Lower bounds from spin-reflection positivity for an icosahedron in the attractive Hubbard model

The 12 sites have one orbital each, and the 30 bonds are 1–2–…–7, 8–9–10–11–12, 1–6, 1–8, 1–9, 1–12, 2–6, 2–7, 2–9, 3–7, 3–9, 3–10, 4–7, 4–10, 4–11, 5–7, 5–11, 5–12, 6–12, 8–10, 8–11 and 8–12. The Hamiltonian is H = −t Σ hᵢⱼ + U Σ nᵢ↑nᵢ↓, where hᵢⱼ = Σσ (c†ᵢσ cⱼσ + h.c.) hops along a bond. Here t = 1 and U = −6, so energies are in units of t.

E(N) is the lowest energy of this finite lattice model with N electrons. We certify E(8) and its even neighbours.

Bounds are rounded outwards (lower ones down, upper ones up), unless marked ≈. Differences and percentages come from the printed numbers, and errors marked < are rounded up.

Every multiplet of 8 electrons has a state with four of each spin. Its amplitudes form a 495×495 matrix W, indexed by the up and down occupations a and b. H acts as L(W) = TW + WT + D∘W, where T is the one-body operator for four spinless fermions, ∘ multiplies entries and D(a, b) = −6a·b. So D is minus a Gram matrix.

Replacing a Hermitian W by |W| can't raise that term and changes no other, so some lowest state has W₀ ⪰ 0 (Lieb). If W ≻ 0 and L(W) ⪰ eW, then E(8) tr(W₀W) = tr(W₀L(W)) ≥ e tr(W₀W). This matrix form of Barta's bound needs only 495×495 factorizations for 245,025 amplitudes. The one-electron levels are −5, −2.236 (three times), 1 (five times) and 2.236 (three times). W = 1 has L(W) = 2T − 24, so the lowest four give e ≈ 2×(−11.708) − 24 = −47.416. The best determinant found gives −31.55942 and a converged Lanczos vector −34.81503. Errors below are measured from the latter, as shares of the correlation energy between the two, 3.25561.

The matrix exp(−βT) is a number-projected BCS state, and multiplying its entries by exp(−gD), a Gutzwiller factor, keeps it positive. With tr W² = 1 and δ = 10⁻⁷ added to the diagonal, the largest e and the Rayleigh quotient bracket E(8) (a dash is below −100):

β | g = 0 | g = 0.05 | g = 0.1 | g = 0.2 | g = 0.3
0.15 | [−39.9, −30.9] | [−41.3, −29.6] | [−42.5, −28.4] | [−44.4, −26.5] | [−46, −25.4]
0.3 | [−40.7, −33.4] | [−37.7, −32.7] | [−39.2, −31.5] | [−41.9, −28.8] | [−43.9, −26.8]
0.4 | [−70, −33.7] | [−36.2, −33.7] | [−37.7, −32.8] | [−40.6, −29.9] | [−42.9, −27.5]
0.7 | [–, −32.9] | [−51, −34.34] | [−35.62, −34.54] | [−38.3, −32.2] | [−40.9, −29.2]
1.5 | [–, −31.5] | [−77, −33.5] | [−52, −34.49] | [−46, −33.5] | [−45, −30.6]
3 | [–, −31.4] | [–, −33.4] | [–, −34.41] | [–, −33.5] | [–, −30.7]

The best lower bound here, at β = 0.7 and g = 0.1, errs by 25%, and the best upper bound, at the same point, by 8.4%. Lanczos vectors grown from W = 1 needn't be positive, so δ is tuned for their lower bounds.

steps | least eigenvalue of W | δ | E(8) ≥ | error | E(8) ≤ | error
4 | −0.009 | 0.03 | −37.88 | 94% | −33.220 | 49%
8 | −0.002 | 0.03 | −37.39 | 79% | −34.720 | 2.9%
12 | 4×10⁻⁴ | 0.001 | −35.33 | 16% | −34.81427 | 0.023%
16 | 4×10⁻⁴ | 10⁻⁴ | −34.852 | 1.1% | −34.81503 | <0.0004%

After 48 Lanczos steps, W's eigenvalues begin 0.772, 0.230, 0.230, 0.230 and 0.134. With δ = 10⁻⁷ it proves −34.81506 ≤ E(8) ≤ −34.81503, in 1.7 s. Other sectors go the same way.

N | size of W | free electrons | E(N) ≥ | E(N) ≤ | E(N) − E(N − 2)
2 | 12 | −10.000 | −11.0354 | −11.0353 | –
4 | 66 | −14.472 | −19.3813 | −19.3812 | [−8.3460, −8.3458]
6 | 220 | −18.944 | −27.2743 | −27.2742 | [−7.8931, −7.8929]
8 | 495 | −23.416 | −34.8151 | −34.8150 | [−7.5409, −7.5407]
10 | 792 | −21.416 | −40.2047 | −40.2046 | [−5.3897, −5.3895]
12 | 924 | −19.416 | −45.3327 | −45.3326 | [−5.1281, −5.1279]

So at N = 8 the next pair costs 2.1510 to 2.1514 more than the last, against 6.472 for free electrons.